The best order of 6 unequal line charges in a linear harmonic trap

6 classical particles move on the x axis: 2 of kind A (charge q = 1, trap energy 0.5x²), 2 of kind B (charge q = 3, trap energy 0.5x²), 1 of kind C (charge q = 4, trap energy 0.5x²) and 1 of kind D (charge q = 6, trap energy 0.5x²). A pair at distance r adds −qq′ ln r. Find the order in the ground state, and enclose its energy E₀.

Bounds, including the cost of other orders, are rounded outwards (lower ones down, upper ones up), and the closest rival's energy down and its slack up. Percentages come from the printed bounds.

Clusters first. Write each trap energy as kx²/2. The k total 6, so Lagrange's identity bounds the trap energy below by Σ_pairs kk′r²/12, and each pair can be minimized alone.
pair | number | energy | best r | minimum
AA | 1 | (1/12)r² − ln r | 2.449 | −0.3959
AB | 4 | (1/12)r² − 3 ln r | 4.243 | −2.8356
AC | 2 | (1/12)r² − 4 ln r | 4.899 | −4.3561
AD | 2 | (1/12)r² − 6 ln r | 6 | −7.7506
BB | 1 | (1/12)r² − 9 ln r | 7.348 | −13.4504
BC | 2 | (1/12)r² − 12 ln r | 8.485 | −19.6600
BD | 2 | (1/12)r² − 18 ln r | 10.392 | −33.1392
CD | 1 | (1/12)r² − 24 ln r | 12 | −47.6378
So E₀ ≥ −202.64. The sum of a triple's three such pair energies has the minimum (certified as below) AAB −5.720 (×2), AAC −8.762 (×1), AAD −15.550 (×1), BAB −19.049 (×2), BAC −26.828 (×4), BAD −43.724 (×4), CAD −59.678 (×2), BBC −49.651 (×1), BBD −76.610 (×1), CBD −97.716 (×2). Each pair lies in 4 triples, and dividing the total by 4 gives E₀ ≥ −199.28. The 15 clusters of 4, divided by 6, give −193.85. The 6 clusters of 5, divided by 4, give −188.98.

In a fixed order each pair energy is convex in x′ − x, so it lies above its tangent at trial positions, a constant force qq′/r. The particles then decouple. With G the net force on one from the others, minimizing kx²/2 − Gx gives E ≥ E_trial − Σ (kx − G)²/(2k) for that whole order. Take CBAABD at −7, −2.9, −0.7, 0.3, 2.3, 7.9. For each later particle, a row gives the distance, the pair energy and the force on that particle.
C₁ | 4.1, −16.9318, 2.927 | 6.3, −7.3622, 0.635 | 7.3, −7.9515, 0.548 | 9.3, −26.7602, 1.29 | 14.9, −64.8327, 1.611
B₂ | 2.2, −2.3654, 1.364 | 3.2, −3.4895, 0.938 | 5.2, −14.8379, 1.731 | 10.8, −42.8318, 1.667
A₃ | 1, 0, 1 | 3, −3.2958, 1 | 8.6, −12.9106, 0.698
A₄ | 2, −2.0794, 1.5 | 7.6, −12.1689, 0.789
B₅ | 5.6, −31.0098, 3.214
particle | G | kx | slack
C₁ | −7.011 | −7 | 6.1×10⁻⁵
B₂ | −2.773 | −2.9 | 0.0081
A₃ | −0.699 | −0.7 | 5.0×10⁻⁷
A₄ | 0.197 | 0.3 | 0.0053
B₅ | 2.307 | 2.3 | 2.5×10⁻⁵
D₆ | 7.979 | 7.9 | 0.0031
The rows' pair energies sum to −123.8384 − 63.5246 − 16.2064 − 14.2483 − 31.0098, and the trap adds 62.8450. The minimum for CBAABD is therefore in [−186.000, −185.982].

trial for CBAABD | lower | upper | gap/(Σ_pairs qq′)
equal spacing 3 from −7.5, matched to the equilibrium | −216 | −171 | 36%
equilibrium rounded to 0.1 | −186.000 | −185.982 | 0.014%
equilibrium rounded to 0.01 | −185.98857 | −185.98830 | 0.00021%
equilibrium rounded to 0.001 | −185.9883932 | −185.9883904 | 2.2×10⁻⁶%
Here Σ_pairs qq′ = 126. Measured from the final upper bound, the cluster bounds leave 13%, 11%, 6.2% and 2.4%.

The closest rival, CBABAD, taken at −7.1, −3, −0.8, 0.9, 2.3, 7.7, has the unbalanced forces −0.009, 0.007, 0.005, −0.118, 0.046, 0.068, so it can't go below its energy less its slack, −183.640 − 0.011 = −183.651. Certifying all 90 orders (up to reflection) at their equilibria, in interval arithmetic, took 0.1 s. The table has the lowest 14 and the highest two.
rank | order | spacings | E, at least
1 | CBAABD | 4.13, 2.16, 0.97, 2.03, 5.63 | −185.9883913
2 | CBABAD | 4.10, 2.20, 1.68, 1.43, 5.42 | −183.65
3 | CBBAAD | 4.05, 2.79, 1.55, 0.97, 5.46 | −183.23
4 | CABABD | 4.01, 1.32, 1.77, 2.09, 5.61 | −182.79
5 | CAABBD | 4.07, 0.93, 1.42, 2.77, 5.57 | −181.56
6 | BCAABD | 3.38, 2.63, 0.99, 2.06, 5.64 | −180.99
7 | CABBAD | 4.00, 1.29, 2.58, 1.40, 5.43 | −180.19
8 | BBAACD | 3.21, 2.23, 0.98, 2.35, 5.89 | −179.72
9 | BCABAD | 3.35, 2.68, 1.71, 1.42, 5.44 | −178.55
10 | BCBAAD | 3.29, 3.29, 1.54, 0.97, 5.49 | −178.05
11 | BBACAD | 3.17, 2.28, 1.93, 1.66, 5.49 | −176.56
12 | BBCAAD | 3.10, 3.07, 1.84, 0.98, 5.52 | −176.31
13 | BABACD | 3.12, 1.25, 1.84, 2.42, 5.87 | −175.96
14 | BACABD | 3.13, 1.44, 2.13, 2.13, 5.62 | −175.72
89 | ABBDCA | 0.88, 2.44, 3.63, 3.87, 0.95 | −134.57
90 | ABCDBA | 0.86, 2.65, 4.16, 3.13, 0.85 | −132.20
The first equilibrium's energy is at most −185.9883912. So −185.9883913 ≤ E₀ ≤ −185.9883912, and the ground state is CBAABD. Any inequivalent order costs at least 2.3 more, about 1.8% of Σ_pairs qq′.